A moment bootstrap for the infinite-U Hubbard model on a two-dimensional net with four-rings, hexagons and three sites per cell at n = 8/9

Spin-½ electrons move on an infinite two-dimensional lattice with sites A, B and C in each cell, and the operators c are projected so that no site is doubly occupied. Each cell's bonds, with the far end's cell offset in brackets, are of two types:
  α: A–C, B–C, A–C(0,1), C–B(0,1)
  β: A–B(1,1)
Coordination numbers are 3 for A and B, and 4 for C.

  H = −Σ_bonds t T_ij,

with T_ij = Σ_σ (c†_iσ c_jσ + h.c.) and n_i = n_i↑ + n_i↓. Here t = 1. There are n = 8/9 electrons per site, or 8/3 per cell, and e is the ground-state energy per site. Which families of operators raise the lower bound on e most?

Bounds on e are rounded outwards (lower ones down, upper ones up). Gaps and percentages come from the rounded bounds.

For any operators O_a, the matrix ⟨O_a† O_b⟩ is positive semidefinite. The expectation values (moments) of a ground state averaged over the symmetries of H obey this. So the least energy of all symmetric moments that do, and that have the given density, is a lower bound, which a sum of squares certifies. Sites are named by position, so B10 is site B of cell (1,0). The equations of motion
  [c↑(A00), H] = −[c↑(C00) + c↑(C01) + c↑(B11)] + 0.5 n(A00) [c↑(C00) + c↑(C01) + c↑(B11)] − (S(A00)·σ [c(C00) + c(C01) + c(B11)])↑,
  [c↑(C01), H] = −[c↑(A00) + c↑(A01) + c↑(B01) + c↑(B02)] + 0.5 n(C01) [c↑(A00) + c↑(A01) + c↑(B01) + c↑(B02)] − (S(C01)·σ [c(A00) + c(A01) + c(B01) + c(B02)])↑
suggest which O to try, with S_i the spin at i and σ the Pauli matrices.

Positive density matrices on single bonds, kept throughout, give e ≥ −0.37470. At that optimum the amplitudes g = ⟨c†_i↑ c_j↑⟩ around site C have Σg² = 4 × 0.058² ≈ 0.013, within Pauli's limit ⟨n↑⟩(1 − ⟨n↑⟩) = 0.431 × 0.569 ≈ 0.245. Operators are taken from windows: those of radius 0 to 3, counted in bonds, around the site C00 hold 1, 5, 11 and 21 sites. Taking as O every c_i and c†_i in the largest window gains nothing at this precision. That optimum has Σg² = 4 × 0.058² ≈ 0.013. The site is empty, spin up or spin down with probabilities 0.138, 0.431 and 0.431, and Cauchy–Schwarz limits Σg² to 0.138 × 0.431 ≈ 0.059.

Upper bounds come from trial states. Uncorrelated sites, filled at random, have energy 0. A Fermi sea with one fixed spin direction on each site (a net spin of 0.44 per site) gives e ≤ −0.32338. Separate strips holding 14/15 of the bonds, in matrix-product states of bond dimension 50, give e ≤ −0.30614. A gap is the distance from a lower bound to −0.32338, relative to the energy 0.32338 gained over the uncorrelated sites.

Each round now tries every remaining family and keeps the best. One-site operators fill the window of radius 3, and the others that of radius 2, which has 12 bonds. Here a pair i, j is a bond; a triple i, j, k is any three connected sites; l is two bonds from i; ñ_i = n_i − 2/3. Adjoints and all spin components are included. The 5-site ρ is the density matrix of the sites A00 C00 B01 C01 B11. A ground state also has ⟨[H, O]⟩ = 0, which is tried for number-conserving O of low degree whose equation needs no new moments. Trials above a size limit were skipped. Each entry is the rise of the rounded lower bound, in percent of the distance 0.05132 from −0.37470 to the upper bound, and 0 stands for anything under 0.05.
family | new moments at first | round 1 | round 2 | round 3 | round 4 | round 5 | round 6
{n_i, S_i, c†_i c_j} | 199 | 10.3 | kept | kept | kept | kept | kept
c_i c_j | 36 | 0 | 0.9 | 0 | 0 | 0 | 0
ñ_i c_j | 128 | 0 | 0.8 | 0 | 0 | 0 | 0
S_i c_j | 176 | 0 | 0 | 0 | 0 | 0 | 0.3
S_i S_j | 48 | 0 | 0 | 0 | 0.3 | 0.1 | kept
ñ_i ñ_j | 23 | 0 | 3.5 | 0.8 | 1.3 | kept | kept
c†_i c_j c_k | 1386 | 0 | not tried | not tried | not tried | not tried | not tried
c†_i c_l | 144 | 0 | 0 | 1.5 | kept | kept | kept
S_i c_l | 363 | 0 | 0 | 0 | 0 | 0 | 0
S_i S_l | 110 | 0 | 0 | 0 | 0 | 0 | not tried
5-site ρ | 308 | 0 | 5.0 | kept | kept | kept | kept
⟨[H, O]⟩ = 0 | 0 | no equations | 0 | 0 | 0 | 0 | 0
Once {n_i, S_i, c†_i c_j} is in, the gain from 5-site ρ grows from 0% to 5.0%. Once {n_i, S_i, c†_i c_j} is in, the gain from ñ_i ñ_j grows from 0% to 3.5%. Most of what ñ_i ñ_j offered in round 2 is also supplied by 5-site ρ.

In the ladder each row adds to those above it. The last columns are some uncertified means at one optimum. Sums and limits use their unrounded values.
added | moments | largest matrix | seconds for this solve alone | lower bound | gap | T_ij on α | T_ij on β | S_i·S_j on α | S_i·S_j on β | Σg² | its Cauchy–Schwarz limit
bonds only | 8 | 2 | <0.1 | −0.37470 | 16% | 0.232 | 0.196 | −0.282 | −0.264 | 0.013 | 0.059
c_i | 40 | 21 | <0.1 | −0.37470 | 16% | 0.232 | 0.196 | −0.251 | −0.270 | 0.013 | 0.059
{n_i, S_i, c†_i c_j} | 239 | 46 | 0.2 | −0.36939 | 14% | 0.229 | 0.192 | −0.024 | −0.074 | 0.013 | 0.060
5-site ρ | 514 | 46 | 0.6 | −0.36681 | 13% | 0.227 | 0.191 | 0.036 | −0.051 | 0.013 | 0.059
c†_i c_l | 855 | 82 | 1 | −0.36604 | 13% | 0.227 | 0.189 | 0.016 | −0.140 | 0.013 | 0.060
ñ_i ñ_j | 941 | 94 | 2 | −0.36539 | 13% | 0.227 | 0.189 | 0.017 | −0.128 | 0.013 | 0.060
S_i S_j | 1112 | 106 | 3 | −0.36532 | 13% | 0.227 | 0.189 | 0.139 | −0.107 | 0.013 | 0.060
S_i c_j | 1230 | 106 | 3 | −0.36516 | 13% | 0.227 | 0.189 | 0.115 | −0.209 | 0.013 | 0.060

From the bound −0.36516 after round 6, leaving out {n_i, S_i, c†_i c_j} costs 0.00954; 5-site ρ costs 0.00241; c†_i c_l costs 0.00108; ñ_i ñ_j costs 0.00054; S_i S_j costs 0.00023; c_i costs 0.00016; S_i c_j costs 0.00016.

The gap 0.04178 of the best bound splits among the terms of H by the difference of their uncertified means:
term | coefficient per site | mean in the bound | in the best trial state | part of the gap
T_ij on α bonds | −4/3 | 0.227 | 0.207 | 0.027
T_ij on β bonds | −1/3 | 0.189 | 0.143 | 0.015

Result: −0.36516 ≤ e ≤ −0.32338, a gap of 13%.